Free energy of a mixed-spin Heisenberg cluster of six sites

Quantum spins a, b, d, e, f of size 3/2 and c of size 1 have H = ΣJ S·S′ = a·b + a·d + a·f + b·c + c·d + c·e + c·f + d·e + e·f. With ħ and Boltzmann's constant 1, bound F = −T ln Z at T = 2.

Bounds are rounded outwards (lower ones down, upper ones up), and the gaps between them come from the printed numbers.

There are 4⁵ × 3 = 3072 states. With X = S(S + 1) = 15/4 and 2, the means mₙ of Hⁿ over them are m₁ = 0, m₂ = ΣJ²XX′/3 = (5×(15/4)² + 4×2×(15/4))/3 = 535/16 and, with two triangles, cde and cef, m₃ = (2/3)ΣΠ(JX) − ΣJ³XX′/6 = (2/3)(2×225/8) − (1605/16)/6 = 665/32. Exact integer traces give the next ones as 901325/256, 1696305/256, 2406904515/4096, 15410506475/8192.

Adding angular momenta, a·(b + f) ≥ −6, d·(a + e) ≥ −6, c·(b + d) ≥ −4 and (c·e + c·f + e·f) ≥ −19/4, so H ≥ −83/4. Parallel spins give the ceiling 69/4.

Z/3072 is the mean over the spectrum of φ(x) = exp(−(1/2)x), whose derivatives alternate in sign. A Gauss, Radau or Lobatto rule replaces the spectrum by a few weighted nodes with the same first K moments. It fixes none, one or both of those two ends as nodes, and the others are the roots of an orthogonal polynomial. By Hermite's remainder it overestimates Z if it has a node at −83/4, and otherwise underestimates it.
K = 2: Radau gives (535/7424) φ(−83/4) + 0.9279 φ(535/332) ≈ 2310 + 0.4, so F ≥ −31.551.
   Radau gives 0.8990 φ(−535/276) + (535/5296) φ(69/4) ≈ 2.370 + 2×10⁻⁵, so F ≤ −17.785.
K = 3: Lobatto gives 0.033807 φ(−83/4) + 0.9033 φ(−0.4247) + 0.06291 φ(69/4) ≈ 1083.5 + 1.1 + 1×10⁻⁵, so F ≥ −30.039.
   Gauss, from the roots of 1712x² − 1064x − 57245, gives 0.526831 φ(−5.48011) + 0.4732 φ(6.102) ≈ 8.1595 + 0.0224, so F ≤ −20.264.
K = 4: Radau, from the roots of x² − 4.2385x − 27.609, gives 0.011873 φ(−83/4) + 0.6571 φ(−3.546) + 0.3310 φ(7.785) ≈ 380.5 + 3.9 + 0.007, so F ≥ −27.964.
   Radau, from the roots of x² + 4.243769x − 24.00664, gives 0.337037 φ(−7.46127) + 0.6358 φ(3.218) + 0.02720 φ(69/4) ≈ 14.056 + 0.127 + 5×10⁻⁶, so F ≤ −21.364.
K = 5: Lobatto, from the roots of x² + 0.95639x − 25.403, gives 0.0058625 φ(−83/4) + 0.4631 φ(−5.541) + 0.5110 φ(4.585) + 0.02001 φ(69/4) ≈ 187.88 + 7.39 + 0.05 + 4×10⁻⁶, so F ≥ −26.610.
   Gauss, from the roots of x³ − 1.56629x² − 104.322x + 31.5917, gives 0.18051 φ(−9.6197) + 0.6788 φ(0.3017) + 0.1407 φ(10.88) ≈ 22.151 + 0.584 + 0.001, so F ≤ −22.308.
K = 6: Radau, from the roots of x³ − 6.441x² − 83.66x + 166.2, gives 0.0028977 φ(−83/4) + 0.28853 φ(−7.552) + 0.61615 φ(1.806) + 0.092426 φ(12.19) ≈ 92.9 + 12.6 + 0.2 + 0.0002, so F ≥ −25.382.
   Radau, from the roots of x³ + 6.1371x² − 71.630x − 153.34, gives 0.100740 φ(−11.2816) + 0.5953 φ(−1.923) + 0.2909 φ(7.068) + 0.01304 φ(69/4) ≈ 28.377 + 1.557 + 0.008 + 2×10⁻⁶, so F ≤ −22.858.

Twenty traces took 4 s. Gaps are relative to −T ln 3072 − F, which is 7.49 at the last row's midpoint, and some odd K are skipped.
K | F ≥ | F ≤ | gap
6 | −25.382 | −22.858 | 34%
7 | −24.511 | −23.186 | 18%
8 | −24.021 | −23.388 | 8.5%
9 | −23.726 | −23.472 | 3.4%
10 | −23.622 | −23.520 | 1.4%
12 | −23.554 | −23.542 | 0.16%
14 | −23.54590 | −23.54498 | 0.012%
16 | −23.545252 | −23.545194 | 0.00077%
18 | −23.5452109 | −23.5452079 | 4.0×10⁻⁵%
For the lower bound at K = 6, the bond-by-bond floor −115/4 gives −29.129, and the floor −18.03 from a certified diagonalization gives −24.496.

The susceptibility has χT = tr M²e^(−H/T)/Z, with M = ΣSᶻ. The same rules bound that trace, on the spectrum weighted by M², and it is divided by the opposite bound on Z. The mean of M² over all states is ΣX/3 = 83/12, that of M²H is (2/9)ΣJXX′ = 535/24, and higher powers of H give 20555/64, 257605/96, 131066735/3072, 3060051745/6144. With K = 12:
T | F ≥ | F ≤ | χT ≥ | χT ≤
8 | −66.289 | −66.288 | 4.729 | 4.730
4 | −36.146 | −36.145 | 3.384 | 3.385
2 | −23.56 | −23.54 | 1.95 | 1.99
1 | −20.09 | −19.44 | 0.49 | 2.68
1/2 | −20.27 | −17.94 | 0.002 | no useful bound